Lowest level of a polyomino of 14 squares with free, attractive and repulsive walls

· A · B ·
· C D E F
G H · I J
K L · · ·
M N · · ·

In the union of these 14 unit squares, a particle has the energy ∫|∇ψ|² + ∮αψ², so that ∂ψ/∂n + αψ = 0 on the boundary. Here α = 0.5 along the top of D; α = −0.5 along the left of GKM, the left of AC and the right of B; and α = 0 (free, or Neumann) on every other wall. Bound the lowest eigenvalue λ, in the continuum, and decide its sign. Which shared edges matter most to the lower bound?

Bounds are rounded outwards (lower ones down, upper ones up). Gaps and losses come from the printed numbers.

A constant ψ gives λ ≤ (0.5×1 − 0.5×6)/14 = −5/28. Along a straight run of squares, the energy per unit probability is at least the lowest level of an interval with the same length and end coefficients.

direction | runs | length | α at the ends | level ≥
along x | A, B | 1 | −0.5, 0 | −0.5956
along x | CDEF | 4 | −0.5, 0 | −0.2667
along x | GH, KL, MN | 2 | −0.5, 0 | −0.3599
along x | IJ | 2 | 0, 0 | 0
along y | ACHLN | 5 | 0, 0 | 0
along y | BEI, GKM | 3 | 0, 0 | 0
along y | D | 1 | 0, 0.5 | 0.4267
along y | FJ | 2 | 0, 0 | 0

No square's two runs are cheaper than A's, so slicing gives λ ≥ −0.5956.

From above, try a piecewise bilinear ψ with these corner values:

 · 14 11  3  4  ·
 · 14  8  3  3  2
20 13  8  3  2  2
20 13 11  2  2  2
20 13 11  ·  ·  ·
20 13 11  ·  ·  ·

Summed over A to N, ∫|∇ψ|² = (144 + 4 + 184 + 150 + 4 + 4 + 294 + 96 + 4 + 0 + 294 + 24 + 294 + 24)/6 = 760/3 and ∫ψ² = (5040 + 382 + 4252 + 1164 + 274 + 184 + 9948 + 4602 + 184 + 144 + 9948 + 5196 + 9948 + 5196)/36 = 28231/18. The integral of ψ² is 4772/3 where α = −0.5 and 97/3 where α = 0.5. So λ ≤ −9465/28231 ≤ −0.3352.

Hersch's method gives each shared edge its own number p, and adds p∫ψ² over that edge to the energy on one side and −p∫ψ² on the other, which changes nothing in total. Each square then separates into intervals with these Robin coefficients at their ends (α at walls), and λ is at least the lowest square's level. The table gives each interval's two coefficients and its ground state, with rounded constants and coordinates measured within the square, and adds up the exact levels, each rounded down.

square | x ends: ground state | y ends: ground state | level ≥
A | (−0.5, 0): cosh(0.772(1−x)) | (0.256, 0): cos(0.485(1−y)) | −0.5956 + 0.2355 = −0.3601
B | (0, −0.5): cosh(0.772x) | (0.256, 0): cos(0.485(1−y)) | −0.5956 + 0.2355 = −0.3601
C | (−0.5, 0.828): sinh(0.279(1−x) + 0.35) | (−0.003, −0.256): cosh(0.531y − 0.0056) | −0.0776 − 0.2822 = −0.3598
D | (−0.828, 0.592): cosh(0.886(1−x) + 0.81) | (0, 0.5): cos(0.653y) | −0.7850 + 0.4267 = −0.3583
E | (−0.592, 0.42): cosh(0.667(1−x) + 0.74) | (0.469, −0.256): sin(0.295y + 0.56) | −0.4455 + 0.0867 = −0.3588
F | (−0.42, 0): cosh(0.697(1−x)) | (0.132, 0): cos(0.356(1−y)) | −0.4860 + 0.1263 = −0.3597
G | (−0.5, 0.323): cosh(0.599(1−x) + 0.60) | (0, 0): 1 | −0.3593
H | (−0.323, 0): cosh(0.601(1−x)) | (−0.001, 0.003): cos(0.0447y + 0.022) | −0.3610 + 0.0019 = −0.3591
I | (0, 0.206): cos(0.439x) | (0, −0.469): cosh(0.743y) | 0.1926 − 0.5524 = −0.3598
J | (−0.206, 0): cosh(0.470(1−x)) | (0, −0.132): cosh(0.372y) | −0.2210 − 0.1381 = −0.3591
K | (−0.5, 0.322): cosh(0.600(1−x) + 0.60) | (0, 0): 1 | −0.3599
L | (−0.322, 0): cosh(0.600(1−x)) | (0, 0.001): cos(0.0316y) | −0.3598 + 0.0009 = −0.3589
M | (−0.5, 0.322): cosh(0.600(1−x) + 0.60) | (0, 0): 1 | −0.3599
N | (−0.322, 0): cosh(0.600(1−x)) | (0, 0): 1 | −0.3598

Hence λ ≥ −0.3601, set by A and B. Subdividing tightens this. Each row below uses the optimal p on its grid for the lower bound, and Rayleigh–Ritz with piecewise biquadratic functions for the upper one. The best trial state's kinetic energy is 0.173. Graded parts grow as 1:3:5:… from both ends.

parts per side | numbers p | functions | lower | upper | gap/kinetic energy | time
1 | 16 | 81 | −0.3596 | −0.3517 | 4.6% | 6 ms
2 equal | 88 | 273 | −0.3557 | −0.3525 | 1.8% | 10 ms
4 graded | 400 | 993 | −0.35387 | −0.35301 | 0.50% | 30 ms
8 graded | 1696 | 3777 | −0.35333 | −0.35310 | 0.13% | 90 ms
16 graded | 6976 | 14721 | −0.353172 | −0.353114 | 0.034% | 0.6 s

The attraction pulls λ below zero, which the constant trial state is the first to prove.

The undivided squares give −0.3596 with optimal p. Here one edge at a time is held at p = 0, a plain Neumann cut, and the others are re-optimized.

edge | size of its best p | λ ≥ | loss
A–C or B–E | 0.26 | −0.5956 | 0.2360
C–D | 0.83 | −0.4316 | 0.0720
G–H | 0.32 | −0.3897 | 0.0301
M–N | 0.32 | −0.3860 | 0.0264
K–L | 0.32 | −0.3756 | 0.0160
D–E | 0.59 | −0.3696 | 0.0100
E–I | 0.47 | −0.3612 | 0.0016
E–F | 0.42 | −0.3609 | 0.0013
C–H | 0.003 | −0.3599 | 0.0003
I–J | 0.21 | −0.3598 | 0.0002
F–J | 0.13 | −0.3597 | 0.0001
G–K | 0.0005 | −0.3596 | <0.0001
H–L | 0.0008 | −0.3596 | <0.0001
K–M or L–N | 0.0003 | −0.3596 | <0.0001